Bose–Hubbard model on the Union Jack lattice at filling 3

Each site of the infinite Union Jack lattice (a square lattice of A sites, with a B site in every square joined to its corners) holds any number of bosons, n = b†b. An A site (1/2 of all) has 4 square bonds and 4 diagonal bonds, and a B site has 4 diagonal bonds.
H = −Σ_square K_ij − 3 Σ_diagonal K_ij + Σ u_i, with K_ij = b_i†b_j + h.c. and u = 30n(n − 1).
Bound e, the lowest energy per site at mean density ⟨n⟩ = 3.

Bounds and percentage ranges are rounded outwards (lower ends down, upper ends up). Gaps and other percentages come from the printed numbers.

Anderson's bound writes H as a sum of overlapping cluster Hamiltonians h, each at least its lowest level. A chemical potential handles the density: replacing u by v = u − 150n shifts e by −450. Each h conserves N = Σ n, so small N can be diagonalized (levels at or near the minimum are rounded down, to certified floors). For the tail of large N, h is bounded by a sum of one-site floors, since ±K_ij ≤ n_i + n_j.
A square bond has h = −K₁₂ + (1/16)(v₁ + v₂). On |3, 3⟩, |4, 2⟩, |5, 1⟩, |6, 0⟩ (symmetrized) it is [−135/4, −2√6, 0, 0; −2√6, −30, −√10, 0; 0, −√10, −75/4, −√6; 0, 0, −√6, 0]. For N = 0…8 the lowest levels are 0, −10.375, −19.616, −26.681, −32.127, −35.6, −37.3015, −37.096, −35.063. For whole n the floor is 1.875n² − 12.25n ≥ 5n − 39.375 on each end, so h ≥ 5N − 78.75, which is at least −33.75 from N = 9 on.
A diagonal bond, from A to B, has h = −3K₁₂ + (3/16)v₁ + ¼v₂. For N = 0…8 the lowest levels are 0, −38.378, −68.507, −92.883, −111.073, −122.597, −128.1015, −126.97, −119.622. For whole n the floor is 5.625n² − 36.75n ≥ 20n − 143.125 on A and 7.5n² − 48n ≥ 20n − 152.5 on B, so h ≥ 20N − 295.625, which is at least −115.625 from N = 9 on.
So e ≥ 450 − 37.3015 + 2 × (−128.1015) ≥ 156.495.

Trial states bound e from above. The best Gutzwiller product of one-site states that was found has probabilities P(0), P(1), … ≈ <0.001, 0.009, 0.203, 0.565, 0.206, 0.017, <0.001, … with |⟨b⟩| = 1.47 on A, and <0.001, 0.006, 0.200, 0.609, 0.175, 0.010, <0.001, … with |⟨b⟩| = 1.40 on B. From its unrounded amplitudes, on-site energy 194.3524 and hopping −29.0097 give e ≤ 165.343. Products of clusters of 2 sites, holding 1/4 of the diagonal bonds, give 165.164. Those of 3 sites, holding 1/6 of the square bonds and 1/3 of the diagonal bonds, give 165.090. Those of 4 sites, holding 1/4 of the square bonds and 1/2 of the diagonal bonds, give 164.939.

In the table, a cluster's bonds first have equal weights within a class, each with its share of its ends. Then each u, n and bond gets its own weight. The chemical potential is optimized for every entry. Sectors up to the listed N are certified one by one, on symmetric states, which hold the lowest level by Perron–Frobenius. Gaps from the reweighted bounds to 164.939 are relative to T = 29.2, the size of the hopping energy in the cluster product.
clusters | sites | N ≤ | states in the largest sector | e ≥ (equal) | e ≥ (reweighted) | gap | seconds
bonds | 2, 2 | 24 | 25 | 156.495 | 156.505 | 29% | 0.3
triangles | 3 | 14 | 64 | 159.862 | 159.862 | 17% | 0.1
two triangles on one bond | 4, 4 | 18 | 715 | 161.203 | 161.390 | 12% | 2

Once averaged over the lattice's symmetries, a state has the same ⟨n⟩, ⟨u⟩ and ⟨K⟩ throughout each class, and reweighting exploits that. The optimum of the equally weighted two triangles on one bond has these uncertified averages:
part | averages | its best share of the class's u or K
α: 2 A sites of degree 3 | ⟨n⟩ = 3.02, ⟨u⟩ = 195.61 | 0.25
β: 2 B sites of degree 2 | ⟨n⟩ = 2.98, ⟨u⟩ = 189.01 | 0.08
1 square bond α–α | ⟨K⟩ = 4.46 | 0.38
4 diagonal bonds α–β | ⟨K⟩ = 4.45 | 0.13
γ: 2 A sites of degree 2 | ⟨n⟩ = 2.99, ⟨u⟩ = 191.19 | 0.41
δ: 1 A site of degree 3 | ⟨n⟩ = 3.01, ⟨u⟩ = 194.64 | 0.34
ε: 1 B site of degree 3 | ⟨n⟩ = 3.00, ⟨u⟩ = 192.96 | 0.92
2 square bonds γ–δ | ⟨K⟩ = 4.49 | 0.62
2 diagonal bonds γ–ε | ⟨K⟩ = 4.44 | 0.55
1 diagonal bond δ–ε | ⟨K⟩ = 4.48 | 0.32
After reweighting, ⟨u⟩ = 192.51 on A sites, ⟨u⟩ = 192.53 on B sites, ⟨K⟩ = 4.44 on square bonds and ⟨K⟩ = 4.45 on diagonal bonds. Leaving the weights of n, of u or of the bonds unoptimized gives 161.216, 161.209 or 161.242. With all weights free, also making equivalent sites agree on every P(n) up to n = 6 adds nothing visible. Thus 161.390 ≤ e ≤ 164.939, and the Gutzwiller bound is too high by 1.3% to 14% of T.

With the hopping scaled by s, using reweighted two triangles on one bond:
s | e ≥ | Gutzwiller e ≤ | its largest |⟨b⟩|
1/4 | 178.933 | 180.000 | 0
1/2 | 175.030 | 177.824 | 1.19
3/4 | 168.803 | 172.207 | 1.38
5/4 | 153.348 | 157.809 | 1.52
3/2 | 144.912 | 149.835 | 1.55
2 | 127.272 | 133.000 | 1.60
As e is concave in s, the true hopping energy at s = 1 is at least (127.272 − 164.939)/1 = −37.667 and at most (164.939 − 175.03)/0.5 = −20.182.